Sturmian bounds for H₁₀⁹⁺ as an octagonal umbrella

Nucleus 1 (charge 1) is at (0,0,0); nuclei 2–9 (charge 1) are at height z = −0.75, 1.95 from the z axis, at azimuths 0°, 45°, …, 315°; nucleus 10 (charge 1) is at (0,0,1.5). They are held fixed. An electron in ℝ³, at distances r₁, …, r₁₀ from them, has H = −½Δ − 1/r₁ − … − 1/r₁₀ in atomic units. We enclose its ground energy E.

Bounds are rounded outwards (lower ones down, upper ones up), and the ratios Mv/v up for E's lower bound and down for its upper one. Gaps and percentages of −E come from the printed bounds.

The point group C₈v makes the sites within {2–9} equivalent. The table gives the distances Rᵢⱼ, the potential of the other charges Zⱼ, and ⟨H⟩ (rounded up) in each nucleus's own 1s orbital. Distances, overlaps and matrices are shown rounded, but used unrounded.
site | to 1 | to 2–9 | to 10 | Σ Zⱼ/Rᵢⱼ | 1s energy
1 | – | 2.09 (×8) | 1.5 | 4.50 | −4.73
2 | 2.09 | 1.49 (×2), 2.76 (×2), 3.60 (×2), 3.9 | 2.98 | 3.69 | −3.98
10 | 1.5 | 2.98 (×8) | – | 3.35 | −3.74
Site 1 gives E ≤ −4.73, and merging all 10 units of charge gives E ≥ −50.

In the inner product of −½Δ + k²/2, k/rᵢ = Σₙ Pᵢₙ/n, where Pᵢₙ projects on the n² Sturmians of shell n about site i (hydrogen orbitals, all with exponent k). So H ≥ −k²/2 exactly when K = Σ ZᵢPᵢₙ/n is at most k (Birman–Schwinger). Past shell N, replacing 1/n by 1/(N+1) raises K and gives a lower bound on E, while replacing it by 0 gives an upper bound. As Σₙ Pᵢₙ = 1, either leaves a finite matrix.

For N = 1, K ≤ 5 + ½Σ ZᵢPᵢ₁, and that sum's nonzero eigenvalues are those of Mᵢⱼ = S(Rᵢⱼ)Zⱼ, with the overlap S(R) = (1+kR)e^(−kR). For a positive v, the top one lies between the least and greatest (Mv)ᵢ/vᵢ (Collatz–Wielandt). At k = 5.6, S(1.49) = 0.0022, S(1.5) = 0.0021 and the rest are under 0.0005. With v = 1 the greatest ratio is 1.005. So K ≤ 5 + 1.005/2 ≤ 5.6, and E ≥ −15.68.
For the upper bound, K ≥ Σ ZᵢPᵢ₁. At k = 1.75, S(1.49) = 0.265, S(1.5) = 0.263, S(2.09) = 0.120, S(2.76) = 0.047, S(2.98) = 0.034, S(3.60) = 0.013 and S(3.9) = 0.0085. Here are M, with its columns summed over equivalent sites, and a v:
M | 1 | 2–9 | 10 | v | Mv/v
1 | 1 | 0.962 | 0.263 | 4 | 1.852
2 | 0.120 | 1.659 | 0.034 | 3 | 1.841
10 | 0.263 | 0.271 | 1 | 2 | 1.932
So K reaches 1.841 ≥ 1.75, and E ≤ −1.53125.

More shells, with k tuned, give these bounds in interval arithmetic. Only functions invariant under C₈v are needed, as the ground state is positive.
N | functions | tail 10/(N+1) | lower | upper | gap/(−E) | time
1 | 3 | 5 | −15.2 | −1.6 | 272% | 40 ms
2 | 10 | 10/3 | −8.12 | −2.51 | 112% | 30 ms
3 | 22 | 5/2 | −5.83 | −3.43 | 48% | 30 ms
4 | 40 | 2 | −5.20 | −4.21 | 20% | 40 ms
6 | 98 | 10/7 | −5.027 | −4.938 | 1.8% | 50 ms
8 | 192 | 10/9 | −5.011 | −4.984 | 0.54% | 90 ms
12 | 540 | 10/13 | −5.0039 | −4.9974 | 0.13% | 0.5 s
16 | 1160 | 10/17 | −5.0026 | −4.9996 | 0.060% | 2.7 s
19 | 1854 | 1/2 | −5.0021 | −5.0003 | 0.036% | 8.1 s
From N = 12 to 19 the gap falls like N^−2.8. The upper bound passes site 1's −4.73 by N = 6. An uncertified Ritz calculation in 466 Gaussians gives −5.0014.

A cut only misprices the weight beyond it. Here, uncertified, are the N = 19 trial state's weights ⟨Pᵢₙ⟩ in percent, the Gaussians' ⟨1/rᵢ⟩ = −∂E/∂Zᵢ, and the same derivative of the N = 2 lower bound.
site | n=1 | 2 | 3 | 4 | 5 | 6 | n>6 | ⟨1/rᵢ⟩ | at N=2
1 | 32.1 | 35.4 | 20.7 | 8.9 | 2.1 | 0.2 | 0.6 | 1.08 | 1.44
2 | 3.0 | 9.1 | 19.9 | 28.4 | 24.2 | 10.7 | 4.7 | 0.515 | 1.60
10 | 2.2 | 9.3 | 24.8 | 34.5 | 21.4 | 5.0 | 2.8 | 0.528 | 1.32
So ⟨−½Δ⟩ ≈ −5.001 + 1.08 + 8×0.515 + 0.528 ≈ 0.73. Cutting only some sites from 12 shells to 2 drops the lower bound from −5.004 to −7.543 for {2–9} (51% of −E), −5.153 for {10} (3.0%) and −5.031 for {1} (0.54%).

Changing the charge of {2–9}, at N = 12:
charge | E
0.25 | [−2.1002, −2.0964]
0.5 | [−3.0196, −3.0153]
0.75 | [−3.9911, −3.9864]
1 | [−5.0039, −4.9974]
1.25 | [−6.055, −6.042]
1.5 | [−7.144, −7.119]
E is concave in it, with slope −8⟨1/r₂⟩. So the chords from 1 to 0.75 and 1.25 prove 0.50 ≤ ⟨1/r₂⟩ ≤ 0.529.